Slowest relaxation of a stirred mixture of 4 species

N particles react by
2A ⇌ A + B, k = 2 forward, 2 back
2A ⇌ 2B, k = 3 forward, 3 back
A + B ⇌ 2B, k = 1 forward, 1 back
A + C ⇌ B + C, k = 2 forward, 2 back
A + D ⇌ B + D, k = 3 forward, 3 back
A + D ⇌ 2C, k = 3 forward, 3 back
B + D ⇌ 2C, k = 1 forward, 1 back
at rates k·nn′/N, or k·n(n − 1)/N for like reactants. Bound the master equation's least nonzero decay rate Δ, over all compositions, as N → ∞.

All bounds are rounded outwards (lower ones down, upper ones up). The percentage width comes from the printed bounds.

Write dp/dt = −Hp/N. Detailed balance holds at A:B:C:D = 1:1:1:1, so H is similar to a sum of positive terms hᵢⱼ, one for each pair of particles. It conserves n(C) + 2n(D). Two particles: H = [[10,−2,−6], [−4,3,−2], [−6,−1,8]] on AA,AB,BB; H = [[2,−2], [−2,2]] on AC,BC; H = [[6,−3,−6], [−3,4,−2], [−3,−1,8]] on AD,BD,CC; and H = 0 on any other pair. So a pair term has norm at most 15.217.

Upper bounds. The fractions obey a′ = −8a² + ab − 2ac − 6ad + 7b² + 2bc + 3bd + 3c², b′ = 8a² − ab + 2ac + 3ad − 7b² − 2bc − 4bd + c², c′ = 6ad + 2bd − 8c², d′ = −3ad − bd + 4c². Near an equilibrium, linear observables are eigenfunctions up to an error of order 1/√N, so each nonzero eigenvalue x of the linearized dynamics is at least Δ. Among the species present, its matrix is minus the Jacobian. For absent species it is instead minus the rate matrix of one such particle in that background, which counts as lost when a reaction leaves two of them. A search for equilibria with low x gave these examples. By composition A:B:C:D,
0:0:0:1 has [[6,−3,0,0], [−3,4,0,0], [0,0,0,0], [0,0,0,0]], x²(x² − 10x + 15) = 0, so Δ ≤ 5 − √10 ≤ 1.83773.
1:1:0:0 has [[15,−15,0,0], [−15,15,0,0], [0,0,0,0], [0,0,0,4]]/2, x²(x − 2)(x − 15) = 0, so Δ ≤ 2.
36:36:6:1 has [[558,−555,−36,108], [−555,556,−12,36], [−6,−2,96,−288], [3,1,−48,144]]/79, x²(6241x² − 106966x + 268983) = 0, so Δ ≤ 3.062.
1:1:1:1 has [[23,−20,−6,3], [−20,21,−2,1], [−6,−2,16,−8], [3,1,−8,4]]/4, x²(16x² − 256x + 913) = 0, so Δ ≤ (32 − √111)/4 ≤ 5.367.
1:1:2:4 has [[43,−31,−12,3], [−31,35,−4,1], [−24,−8,32,−8], [12,4,−16,4]]/8, x²(4x² − 57x + 187) = 0, so Δ ≤ (57 − √257)/8 ≤ 5.122.

Lower bounds. H² sums products of pair terms that coincide (≥ 0), share one particle (T) or are disjoint (R ≥ 0). If T + tR ≥ κH for n particles and some fixed t, averaging over the n-subsets of N particles gives T + tR(n − 3)/(N − 3) ≥ κH(N − 2)/(n − 2). For large N the left side is at most H², so Δ ≥ κ/(n − 2). For n = 3, κ is the least generalized eigenvalue away from the zero mode. On the classes of connected states on which H acts:
AAA,AAB,ABB,BBB: H = [[30,−4,−6,0], [−12,16,−6,−18], [−18,−6,14,−6], [0,−6,−2,24]], T = [[624,−108,−136,108], [−324,266,−34,−372], [−408,−34,212,−126], [108,−124,−42,390]], 9κ³ − 444κ² + 6975κ − 35200 = 0, κ = 11.56
AAC,ABC,BBC: H = [[14,−4,−6], [−8,7,−6], [−6,−3,12]], T = [[104,−38,−28], [−76,64,−52], [−28,−26,80]], 33κ² − 508κ + 1884 = 0, κ = 6.230
AAD,ABD,ACC,BBD,BCC: H = [[22,−5,−6,−6,0], [−10,13,−2,−8,−6], [−6,−1,12,0,−4], [−6,−4,0,16,−2], [0,−3,−4,−2,12]], T = [[336,−101,−116,−84,66], [−202,162,40,−114,−48], [−116,20,98,52,−74], [−84,−57,52,172,−26], [66,−24,−74,−26,82]], 2003κ⁴ − 75177κ³ + 916203κ² − 3934123κ + 3962502 = 0, κ = 1.429
ACD,BCD,CCC: H = [[8,−5,−18], [−5,6,−6], [−3,−1,24]], T = [[72,−20,−312], [−20,32,−72], [−52,−12,384]], 23κ² − 488κ + 1904 = 0, κ = 5.153
ADD,BDD,CCD: H = [[12,−6,−6], [−6,8,−2], [−6,−2,8]], T = [[90,−60,−30], [−60,50,10], [−30,10,20]], κ² − 10κ + 15 = 0, κ = 5 − √10
So Δ ≥ 1.42.
For n = 4, t = 1, κ is the least generalized eigenvalue away from the zero mode. On the worst classes of connected states on which H acts:
AAAD,AABD,AACC,ABBD,ABCC,BBBD,BBCC: H = [[48,−7,−6,−6,0,0,0], [−21,32,−2,−12,−6,−18,0], [−9,−1,26,0,−6,0,−6], [−18,−12,0,28,−2,−15,−6], [0,−6,−12,−2,19,0,−10], [0,−6,0,−5,0,36,−2], [0,0,−6,−3,−5,−3,24]], T + R = [[1992,−418,−352,−268,90,216,72], [−1254,1126,88,−406,−192,−732,180], [−528,44,580,96,−198,36,−136], [−804,−406,192,876,14,−660,−184], [270,−192,−396,14,388,168,−316], [216,−244,24,−220,56,1098,−84], [108,90,−136,−92,−158,−126,468]], κ = 3.428
AACD,ABCD,ACCC,BBCD,BCCC: H = [[26,−7,−18,−6,0], [−14,17,−6,−12,−18], [−6,−1,30,0,−6], [−6,−6,0,20,−6], [0,−3,−6,−2,30]], T + R = [[632,−195,−732,−88,270], [−390,394,96,−262,−504], [−244,16,774,60,−318], [−88,−131,180,348,−174], [90,−84,−318,−58,726]], κ = 12.94
AADD,ABDD,ACCD,BBDD,BCCD,CCCC: H = [[34,−8,−6,−6,0,0], [−16,23,−2,−14,−6,0], [−12,−2,18,0,−7,−36], [−6,−7,0,24,−2,0], [0,−6,−7,−4,16,−12], [0,0,−3,0,−1,48]], T + R = [[996,−334,−218,−132,102,216], [−668,596,62,−444,−114,144], [−436,62,394,128,−150,−1824], [−132,−222,64,508,−32,24], [204,−114,−150,−64,234,−480], [36,12,−152,4,−40,1920]], κ = 4.856
ACDD,BCDD,CCCD: H = [[14,−8,−18], [−8,10,−6], [−6,−2,24]], T + R = [[234,−100,−402], [−100,114,−42], [−134,−14,444]], 19κ² − 584κ + 4169 = 0, κ = 11.27
ADDD,BDDD,CCDD: H = [[18,−9,−6], [−9,12,−2], [−9,−3,8]], T + R = [[270,−180,−60], [−180,150,20], [−90,30,40]], κ² − 20κ + 60 = 0, κ = 10 − 2√10
So Δ ≥ 1.71.

Lower bounds on Δ as n grows. Knabe's version uses only the n-particle gap ε and the pair term's norm, and the other columns are κ/(n − 2):
n | largest matrix | gap ε of H ≥ | Knabe (ε − 15.217)/(n − 2) | t = 0 | t = 1 | t = 100 | seconds
3 | 5 | 10 | none | 1.42 | 1.42 | 1.42 | 0.05
4 | 7 | 12.21 | none | 1.69 | 1.71 | 1.739 | 0.07
5 | 9 | 14.2 | none | 1.783 | 1.810 | 1.83772 | 0.08
7 | 15 | 18 | 0.5566 | 1.83772 | 1.83772 | 1.83772 | 0.1
10 | 26 | 23.58 | 1.04 | 1.83772 | 1.83772 | 1.83772 | 0.2
15 | 51 | 32.81 | 1.35 | 1.83772 | 1.83772 | 1.83772 | 0.4
25 | 126 | 51.22 | 1.56 | 1.83772 | 1.83772 | 1.83772 | 2

So 1.83772 ≤ Δ ≤ 1.83773, a width of under 0.001% of the upper bound. A worst state (uncertified) at n = 25, t = 100 has mean composition 1:2:1:96%, against 0:0:0:100% for the best equilibrium above.